Anisotropic Rabi model: which of two sectors lies lower

A doublet (σz = ±1, σ₊ = σ₋† = |↑⟩⟨↓|) couples to an untruncated oscillator a. In units of a's quantum,
H = a†a + 0.5σz + 0.6(aσ₊ + a†σ₋) + (a†σ₊ + aσ₋).
E₁ is the lowest energy among the states that H connects to |0,↓⟩ (no quanta), and E₂ the same for |0,↑⟩. Enclose E₂ − E₁.

Bounds, which may include a small safety margin, are rounded outwards (lower ones down, upper ones up), and pivots are rounded down. Gaps come from the printed numbers.

First sector. aσ₊ annihilates |0,↓⟩, and a†σ₊ and a†σ₋ alternately generate |0,↓⟩, |1,↑⟩, |2,↓⟩, |3,↑⟩, |4,↓⟩, …. In this chain d(n) = ⟨n|H|n⟩ and β(n) = ⟨n−1|H|n⟩², counting sites from 0.
|2j,↓⟩: d(2j) = 2j − 0.5, β(2j) = 0.36(2j).
|2j+1,↑⟩: d(2j+1) = (2j+1) + 0.5 = 2j + 1.5, β(2j+1) = 2j+1.
Thus d = −0.5, 1.5, 1.5, 3.5, 3.5, 5.5, 5.5, 7.5, … and β = 0, 1, 0.72, 3, 1.44, 5, 2.16, 7, ….

Second sector. aσ₋ annihilates |0,↑⟩, and a†σ₋ and a†σ₊ alternately generate |0,↑⟩, |1,↓⟩, |2,↑⟩, |3,↓⟩, |4,↑⟩, ….
|2j,↑⟩: d(2j) = 2j + 0.5, β(2j) = 2j.
|2j+1,↓⟩: d(2j+1) = (2j+1) − 0.5 = 2j + 0.5, β(2j+1) = 0.36(2j+1).
Thus d = 0.5, 0.5, 2.5, 2.5, 4.5, 4.5, 6.5, 6.5, … and β = 0, 0.36, 2, 1.08, 4, 1.8, 6, 2.52, ….

In the first sector, ψ = (20, −10, 5, −2) has Σψ² = 529 and Σdψ² = −200 + 150 + 37.5 + 14 = 1.5, and the links subtract 2(200√1 + 50√0.72 + 10√3) ≥ 519.49, so ⟨H⟩ ≤ (1.5 − 519.49)/529 ≤ −0.979. For any weight q > 0, a link can lower the energy by at most qψ(n)² + (β/q)ψ(n−1)², by a completed square. So H ≥ diag R, with R(n) = d(n) − q(n) − β(n+1)/q(n+1) and q(0) = 0. In the second sector, q(2j) = 0.625(2j) and q(2j+1) = 0.625(2j+1) give
R(2j) = 2j + 0.5 − 0.625(2j) − 0.576 = 0.75j − 0.076,
R(2j+1) = 2j + 0.5 − 0.625(2j+1) − 1.6 = 0.75j − 1.725.
Beyond site 4, R(n) ≥ R(5) = −0.225 ≥ x = −0.597, so there the pivots of H − x, eliminated inwards by p(n) = d(n) − x − β(n+1)/p(n+1), are at least q(n). From q(5) = 3.125, rounding down:
p(4): 5.097 − 1.8/3.125 → 4.521
p(3): 3.097 − 4/4.521 → 2.212
p(2): 3.097 − 1.08/2.212 → 2.608
p(1): 1.097 − 2/2.608 → 0.33
p(0): 1.097 − 0.36/0.33 → 0.006
All are positive, so E₂ ≥ −0.597 > −0.979 ≥ E₁.

Conversely, for E₂, ψ = (11, −20, 11, −5, 2) has Σψ² = 671 and Σdψ² = 60.5 + 200 + 302.5 + 62.5 + 18 = 643.5, and the links subtract 2(220√0.36 + 220√2 + 55√1.08 + 10√4) ≥ 1040.56, so ⟨H⟩ ≤ (643.5 − 1040.56)/671 ≤ −0.591. For E₁, q(2j) = 0.8(2j) and q(2j+1) = 0.8(2j+1) give
R(2j) = 2j − 0.5 − 0.8(2j) − 1.25 = 0.4j − 1.75,
R(2j+1) = 2j + 1.5 − 0.8(2j+1) − 0.45 = 0.4j + 0.25.
Beyond site 3, R(n) ≥ R(4) = −0.95 ≥ x = −0.985, and from q(4) = 3.2:
p(3): 4.485 − 1.44/3.2 → 4.035
p(2): 2.485 − 3/4.035 → 1.741
p(1): 2.485 − 0.72/1.741 → 2.071
p(0): 0.485 − 1/2.071 → 0.002
Hence 0.382 ≤ E₂ − E₁ ≤ −0.591 + 0.985 = 0.394.

With more digits, and the two gaps' sum relative to the splitting of about 0.388:
last site kept | E₁ | E₂ | both gaps/splitting | decided | time
1 | [−1.35, −0.91] | [−1.31, −0.09] | 4.3 | no | 6 ms
2 | [−1.015, −0.961] | [−0.98, −0.51] | 1.4 | no | 6 ms
4 | [−0.98322, −0.98227] | [−0.5957, −0.5919] | 0.012 | yes | 6 ms
5 | [−0.982818, −0.982771] | [−0.5953, −0.5940] | 0.0035 | yes | 7 ms
7 | [−0.98281035, −0.98280999] | [−0.5946177, −0.5946077] | 2.7e-5 | yes | 7 ms
So 0.388192 ≤ E₂ − E₁ ≤ 0.388203 from the last row, against 1 without the coupling. The last row's upper states have ⟨a†a⟩ ≈ 0.290 and ⟨σz⟩ ≈ −0.626, against ⟨a†a⟩ ≈ 1.10 and ⟨σz⟩ ≈ −0.275 (uncertified).

With the couplings scaled by λ:
λ | E₂ − E₁
0.25 | [0.849, 0.850]
0.5 | [0.695, 0.696]
0.75 | [0.540, 0.541]
1 | [0.388, 0.389]
1.25 | [0.247, 0.248]
1.5 | [0.133, 0.134]
2 | [0.0199, 0.0200]